A Landau-level droplet of five spin-polarized fermions at L = 17 with Coulomb repulsion: bounds from smaller clusters

Five spin-polarized fermions in the plane are restricted to one Landau level, with orbitals of angular momentum 0, 1, 2, … and total angular momentum L = 17, which leaves 13 states. A pair of relative angular momentum m (odd) has the energy V_m = (2m − 1)!!/(2m)!!, which is 1/r in the lowest level, scaled. Bound the least interaction energy E.

Bounds are rounded outwards (lower ones down, upper ones up), the certificate's constant down, and the first term of each S(x) up. Gaps come from the printed numbers.

The energy is Σ V_m n_m, where n_m ≥ 0 is the mean number of pairs with that m, so conditions on the n_m bound it from below. The m of the 10 pairs sum to 5/2 times the part of L that isn't in the centre of mass, so Σ m n_m ≤ 5·17/2 = 42.5, a mean m ≤ 17/4. The optimum, on the convex hull of V_m, is n₃ = 3.75 and n₅ = 6.25, with V₃ = 5/16 and V₅ = 63/256, so E ≥ 3.75·(5/16) + 6.25·(63/256) → 2.70.

The guiding-centre structure factor at wave number √x is a mean square. Averaged over directions, that says S(x) = 2.5 exp(x/2) + Σ n_m L_m(x) ≥ 0, with Laguerre's L_m. With the first term rounded up, that optimum has S(0.8) ≈ 3.73 + 3.75·(−0.525) + 6.25·(−0.571) ≈ −1.8. Imposing it at 19 points up to x = 5 gives 2.93, at n₁ ≈ 0.508, n₃ ≈ 7.24 and n₉ ≈ 2.25 (rounded afterwards). The rounded certificate is V_m ≥ 0.5015 − 0.035 m + 0.16 L_m(0.8) for m = 1, 3, …, 17, so E ≥ 10·0.5015 − 0.035·42.5 − 0.16·3.73 ≥ 2.93.

Clusters give another bound. Let e_k(M) be the least energy of k particles with angular momentum M. Any k of the five have the same energy per pair as the whole, and a mean internal M ≤ 17(k − 1)/4, so the lower convex hull of e_k over all M ≤ 17 bounds that energy. Only M near the mean are listed, but the hull also takes in the others, bounded by diagonalization or by the hull for k − 1.
k = 3, mean M ≤ 17/2: for M = 4 to 13, e₃ ≥ 1.3593, 1.1916, 1.0056, 1.0056, 0.9651, 0.8085, 0.8085, 0.7785, 0.6986, 0.6986. The one internal state at M = 6 has (9 V₁ + 30 V₃ + 9 V₅)/16. The hull rests on M = 6 and 9, so E ≥ (10/3)·[(1/6)·1.0056 + (5/6)·0.8085] ≥ 2.80.
k = 4, mean M ≤ 51/4: for M = 8 to 17, e₄ ≥ 2.361, 2.1831, 2.0142, 2.0142, 1.9015, 1.8523, 1.6933, 1.6933, 1.6519, 1.6131. The hull rests on M = 10 and 14, so E ≥ (10/6)·[(5/16)·2.0142 + (11/16)·1.6933] ≥ 2.98.

From above, the best single configuration, in the orbitals 1, 2, 3, 5, 6, has n₁, n₃, …, n₁₅ ≈ 3.21, 2.47, 2.10, 1.23, 0.53, 0.45, 0, 0 and, from all its unrounded n_m, E ≤ 3.33. Diagonalization gives 2.57, 3.40, 1.33, 1.24, 0.86, 0.58, 0.02, 0 and E ≤ 3.20.
bound | largest matrix | E ≥ | gap/3.20 | time
pairs | 1 | 2.70 | 16% | –
pairs and S(x) | 1 | 2.93 | 8.4% | 2 ms
k = 3 | 14 | 2.80 | 13% | 10 ms
k = 4 | 27 | 2.98 | 6.9% | 10 ms

For L = 14 to 19, the best of these methods, rerun at each L, put E in [3.29, 3.45], [3.18, 3.30], [3.08, 3.30], [2.98, 3.20], [2.88, 3.04], [2.79, 3.01].